Temple and Schur bounds for V₅ as a fan of 3 triangles

Sites 1, 3, 5 are V³⁺ (s = 1); sites 2, 4 are V⁴⁺ (s = 1/2). H = Σ J Sᵢ·Sⱼ over 7 bonds (model values, cm⁻¹):
J = 30 on 1–5, 3–5
J = 22 on 3–4
J = 20 on 1–2, 2–3, 4–5
J = 16 on 2–5
Bound E(S), the lowest energy of total spin S, and find the ground state's spin.

Bounds are rounded outwards (lower ones down, upper ones up), and the squared elements w and the terms of Schur's sum are rounded up. Errors and differences come from the printed numbers.

With S(…) summing spins, H is H₀ = 22 S₃·S₄ + 30 S(1,3,4)·S₅ + 20 S(1,3,4,5)·S₂ plus V = −20 S₂·S₄ − 4 S₂·S₅ − 10 S₄·S₅. If S(3,4), S(1,3,4) and S(1,3,4,5) have spins a, b and c, H₀ has Kambe's levels ε = 11 a(a+1) − 15 b(b+1) + 5 c(c+1) + 10 S(S+1) − 67.75. Piece by piece,
  −20 S₂·S₄ ≥ −20×(1/2)×(1/2) = −5
  −4 S₂·S₅ ≥ −4×(1/2)×1 = −2
  −10 S₄·S₅ ≥ −10×(1/2)×1 = −5
So V ≥ −5 − 2 − 5 = −12.

By Weyl, a sector's nth level is at least its nth ε − 12; ρ is this bound for n = 2. Its first Kambe state has ⟨H⟩ = η ≥ E, where each bond of V adds J × projection factors × the dot product of the groups it joins. V's squared elements w to other states follow from 6j symbols, and only nonzero ones are listed. Temple gives E ≥ η − Σw/(ρ − η) if η < ρ. The Schur complement gives E ≥ L if L < ρ and Σ w/(ε − 12 − L) ≤ η − L.

S = 0, 4 multiplets: (a, b, c) = (1/2, 3/2, 1/2) at ε = −112, (3/2, 3/2, 1/2) at −79, (1/2, 1/2, 1/2) at −67, (3/2, 1/2, 1/2) at −34.
  η = −112 − 20×(−5/27)×(−3/4) − 4×(−2/3)×(−3/4) − 10×(−1/9)×(−5/2) = −1076/9, between −119.5556 and −119.5555, and ρ = −91.
  To (3/2, 3/2, 1/2) at −79: w = (−20 − 2×10)²×5/81 < 98.766
  To (1/2, 1/2, 1/2) at −67: w = (−20 + 10)²×2/81 < 2.4692
  To (3/2, 1/2, 1/2) at −34: w = (−20 + 10)²×1/81 < 1.2346
  Temple: E ≥ −119.5556 − 102.4698/28.5555 ≥ −123.15.
  Schur: L = −122.74 works, as 98.766/31.74 + 2.4692/43.74 + 1.2346/76.74 ≤ 3.1118 + 0.0565 + 0.0161 = 3.1844 ≤ 3.1844.

S = 1, 9 multiplets: (a, b, c) = (3/2, 5/2, 3/2) at ε = −119, (1/2, 3/2, 1/2) at −92, (1/2, 3/2, 3/2) at −77, (3/2, 3/2, 1/2) at −59, …
  η = −119 − 20×(7/25)×(−5/4) − 4×(−2/5)×(−5/4) − 10×(1/5)×(−7/2) = −107, and ρ = −104.
  To (1/2, 3/2, 1/2) at −92: w = 20²×1/6 < 66.67
  To (1/2, 3/2, 3/2) at −77: w = (−20 + 3×10)²×1/30 < 3.334
  To (3/2, 3/2, 1/2) at −59: w = 20²×1/30 < 13.34
  To (3/2, 3/2, 3/2) at −44: w = (−20 + 3×10)²×1/150 < 0.6667
  Temple: E ≥ −107 − 84.0107/3 ≥ −135.01, worse than Weyl's −131.
  Schur: L = −114.08 works, as 66.67/10.08 + 3.334/25.08 + 13.34/43.08 + 0.6667/58.08 ≤ 6.615 + 0.133 + 0.31 + 0.012 = 7.07 ≤ 7.08.

Diagonalization certifies −121.4499 ≤ E(0) ≤ −121.4498. Errors from that upper end, relative to η − E ≈ −119.5555 + 121.4498 = 1.8943, with Schur and Ritz keeping the lowest Kambe states exactly:
  Weyl: ≥ −124 (135%)
  Temple: ≥ −123.15 (90%)
  1 state: ≥ −122.74 (68%), ≤ −119.5555 (100%)
  2 states: ≥ −121.4556 (0.31%), ≤ −121.431 (0.99%)
  3 states: ≥ −121.4511 (0.069%), ≤ −121.4448 (0.26%)
Second-order perturbation theory, −119.5555 − 98.766/33 − 2.4692/45 − 1.2346/78 ≈ −122.62, is too low by 62% of η − E.

For other spins Weyl gives E(2) ≥ −91 from (3/2, 5/2, 3/2), E(3) ≥ −6 from (3/2, 5/2, 5/2), E(4) ≥ 109 from (3/2, 5/2, 7/2). So S = 0 is lowest, by between −114.08 + 121.4498 = 7.3698 and −107 + 121.4499 = 14.4499 cm⁻¹.